The saturation field of the spin-(1, ½) XXZ comb with biquadratic exchange

Each cell n ∈ ℤ has spins aₙ and bₙ of lengths 1 and ½ (ħ = 1), and

H = H₀ − h Sᶻ_total, with H₀ = Σₙ [aˣₙaˣₙ₊₁ + aʸₙaʸₙ₊₁ + 2 aᶻₙaᶻₙ₊₁ − (aˣₙbˣₙ + aʸₙbʸₙ) − 2 aᶻₙbᶻₙ − (aₙ·aₙ₊₁)²].

Bracket h_sat, the least h at which the polarized state is a ground state.

Bounds and percentage ranges are rounded outwards (lower ends down, upper ends up), but values after ≈ are rounded to the nearest. Excesses come from the printed numbers.

The polarized state has ⟨H₀⟩ = 2 × 1 − 2 × 1/2 − 1 = 0 per cell. A magnon (one spin lowered by a step) of momentum k costs an eigenvalue of h + T, where the Hermitian matrix T has

T_aa = −3 + 2 cos k, T_bb = 2, T_ab = −0.5√2.

With u = cos k, det(h + T) = h² + 2uh − h + 4u − 6.5. This is h² + h − 2.5 at k = 0 and h² − 3h − 10.5 at k = π. Over all k, the largest root in h occurs at k = π. Below it a magnon lowers the energy, so h_sat ≥ h₁ = (3 + √51)/2 ≈ 5.07071.

N magnons that change H₀ by E prove h_sat ≥ −E/N. A site named twice is lowered twice. On Bloch sums of the magnon pairs a₁a₁, a₁b₁, a₁a₂ and a₁a₃ with momentum 0, H₀ changes by [[−10, −0.5√2, 4, 0], [−0.5√2, −3, 0, 0], [4, 0, −5, 2], [0, 0, 2, −6]], with lowest level at most −12.4106, so h_sat ≥ 6.2053, above h₁. Each row below limits the span from the first magnon to the last, in sites ordered a₁, b₁, a₂, …, which cramps the larger N.

N | greatest span | states | momentum | mean span | h_sat ≥ | above h₁?
2 | 48 | 97 | 0 | 0.7 | 6.2331 | yes
3 | 24 | 600 | π | 11.8 | 5.8157 | yes
4 | 12 | 644 | 0 | 8.1 | 6.0319 | yes
5 | 8 | 404 | π | 7.3 | 4.7916 | no
6 | 6 | 144 | 0 | 5.2 | 3.7071 | no

The two magnons favour a₁a₁ (70%), a₁a₂ (25%) and a₁a₃ (3.2%), with the rest spread over other configurations.

From above, H is the sum of the translates of

K = aˣ₁aˣ₂ + aʸ₁aʸ₂ + 2 aᶻ₁aᶻ₂ − (aˣ₁bˣ₁ + aʸ₁bʸ₁) − 2 aᶻ₁bᶻ₁ − (a₁·a₂)² − h[(1/2) (aᶻ₁ + aᶻ₂) + bᶻ₁],

whose polarized state lies below all its states with 1, 2, 3 and 4 magnons beyond h ≈ 5.275, 6.917, 3.476 and 1.061 respectively (no larger number needs more than the highest of these), so h_sat ≤ 6.917. Longer runs of sites, and added terms that cancel between translates, give these upper bounds:

best cluster tried of each length | equal shares | best terms added | excess over 6.2331 | time
a₁b₁a₂ | 6.917 | 6.739 | 8.1% | 0.07 s
a₁…b₂ | 6.736 | 6.736 | 8.1% | 0.07 s
a₁…a₃ | 7.713 | 6.425 | 3.1% | 0.1 s
b₁…a₄ | 7.727 | 6.424 | 3.1% | 0.2 s
a₁…a₄ | 7.568 | 6.306 | 1.2% | 2 s

So 6.2331 ≤ h_sat ≤ 6.306, which exceeds h₁ by 22.9 to 24.4%. The lower bound comes from the row with N = 2 and greatest span 48, and the upper from the row a₁…a₄, by separate certificates that are not printed.

With coupling g on (aₙ·aₙ₊₁)², and 2, 3 and 4 magnons kept within spans of only 32, 16 and 10 sites, which can understate or hide their binding:

g | h₁ | reached at | from 2 to 4 magnons | best upper bound on b₁…a₄
−0.25 | (3 + √51)/2 ≈ 5.0707 | k = π | not needed | 5.0708
−0.5 | (3 + √51)/2 ≈ 5.0707 | k = π | 5.1398 (N = 2) | 5.2242
−1.5 | (3 + √51)/2 ≈ 5.0707 | k = π | 7.4411 (N = 2) | 7.6452
−2 | (3 + √51)/2 ≈ 5.0707 | k = π | 8.6699 (N = 2) | 8.8773
−3 | (3 + √51)/2 ≈ 5.0707 | k = π | 11.1479 (N = 2) | 11.3562